A donor beside a square quantum well

An electron between hard walls at z = 0 and 1.5 has H = ½p² − 1/r, with r measured from z = −0.375 on the axis, in effective atomic units. In the continuum, enclose E, the third level with L_z = 0, measured from (2/9)π².

Bounds are rounded outwards (lower ones down, upper ones up), with the costs Δ rounded down, and θ and the lowest K up. Percentages come from the printed bounds, and the one after “at most” is rounded up.

With ρ the distance in the plane, 1/r ≤ 1/ρ gives the two-dimensional level n = 5/2, E ≥ −2/25.

Subband n is sin(nπz/1.5). The next six subbands, 2, 3, 4, 5, 6 and 7, cost 3, 8, 15, 24, 35 and 48 times (2/9)π² more than the lowest, or at least Δ = 6.57, 17.5, 32.8, 52.6, 76.7 and 105. Hydrogen's ground state gives ⟨1/r⟩ ≤ √(2⟨K⟩) for the whole kinetic energy K. The ratio of that bound to K's excess over the threshold falls as K grows. So in the higher subbands it is greatest at their lowest K, about 8.78, where it's √17.56/6.57 ≤ θ = 0.64. So 0.36Δ is left after the attraction. Let V(ρ) be the elements of 1/r from the lowest subband, with V₁ the diagonal one. Keeping that subband alone, the planar well of depth V₁ bounds E from above. Completing a square with each higher subband's remaining cost gives the deeper well W = V₁ + ΣV²/(0.36Δ), which bounds it from below. The table shows three of the V. Its W sums five, unrounded, and charges the rest of the variance to the sixth Δ.
ρ | 1/ρ | V₁ | V to 2 | V to 3 | V to 4 | variance of 1/r | W | 0.96/ρ + 0.0039
0.06 | 16.7 | 0.948 | 0.25 | 0.076 | 0.044 | 0.070 | 0.975 | 16.0
0.1 | 10.0 | 0.944 | 0.24 | 0.074 | 0.043 | 0.068 | 0.971 | 9.60
0.2 | 5.00 | 0.929 | 0.23 | 0.067 | 0.038 | 0.061 | 0.953 | 4.80
0.5 | 2.00 | 0.843 | 0.17 | 0.036 | 0.020 | 0.032 | 0.856 | 1.92
1 | 1.00 | 0.671 | 0.088 | 0.0073 | 0.0062 | 0.0079 | 0.674 | 0.964
2 | 0.500 | 0.435 | 0.024 | −0.0011 | 0.0015 | 6.0e-4 | 0.435 | 0.484
4 | 0.250 | 0.240 | 0.0042 | −4.6e-4 | 3.0e-4 | 1.8e-5 | 0.240 | 0.244
8 | 0.125 | 0.124 | 5.7e-4 | −7.6e-5 | 4.5e-5 | 3.4e-7 | 0.124 | 0.124
20 | 0.0500 | 0.0499 | 3.8e-5 | −5.3e-6 | 3.0e-6 | 1.5e-9 | 0.0499 | 0.0519
30 | 0.0333 | 0.0333 | 1.1e-5 | −1.6e-6 | 9.0e-7 | 1.3e-10 | 0.0333 | 0.0359
The last column is proved to exceed W, so E ≥ −0.0039 − 0.96²/(2·2.5²) ≥ −0.0777. The mean squared separation along z is 2.25·(31/48 − 0.5/π²) ≈ 1.34, so far out V₁ ≈ 1/ρ − 0.670/ρ³.

Fine staircases put V₁'s level between −0.053876 and −0.053791, so E ≤ −0.053791. All the V² add up to the variance of 1/r in the lowest subband, so W's sum can stop after a few terms, with the remainder charged to the next Δ:
terms | next Δ | lower | gap/binding | seconds
0 | 6.57 | −0.054032 | 0.45% | 0.6
1 | 17.5 | −0.054025 | 0.44% | 0.6
2 | 32.8 | −0.054025 | 0.44% | 0.6
3 | 52.6 | −0.054025 | 0.44% | 0.7
5 | 105 | −0.054025 | 0.44% | 0.7
So one subband misses at most 0.44% of the binding energy, which is taken at the upper bound. The staircases' own error is 36% of the last gap.

The one-subband state has ⟨ρ⟩ ≈ 14.0 and ⟨V₁⟩ ≈ 0.0967, and ⟨V²⟩/Δ is 3.4e-4/6.57 ≈ 5.2e-5 for 2, 1.6e-5/17.5 ≈ 9.1e-7 for 3, 5.3e-6/32.8 ≈ 1.6e-7 for 4, 9.2e-7/52.6 ≈ 1.7e-8 for 5 and 5.0e-7/76.7 ≈ 6.5e-9 for 6 (uncertified).

Moving the donor (at the centre only odd n couple):
its z | θ | lower | upper | gap/binding
0.75 | 0.36 | −0.070029 | −0.069102 | 1.3%
0.5625 | 0.64 | −0.07082 | −0.06795 | 4.2%
0.375 | 0.64 | −0.06850 | −0.06502 | 5.4%
0.1875 | 0.64 | −0.06322 | −0.06148 | 2.8%
0 | 0.64 | −0.059017 | −0.058369 | 1.1%
−0.375 | 0.64 | −0.054025 | −0.053791 | 0.44%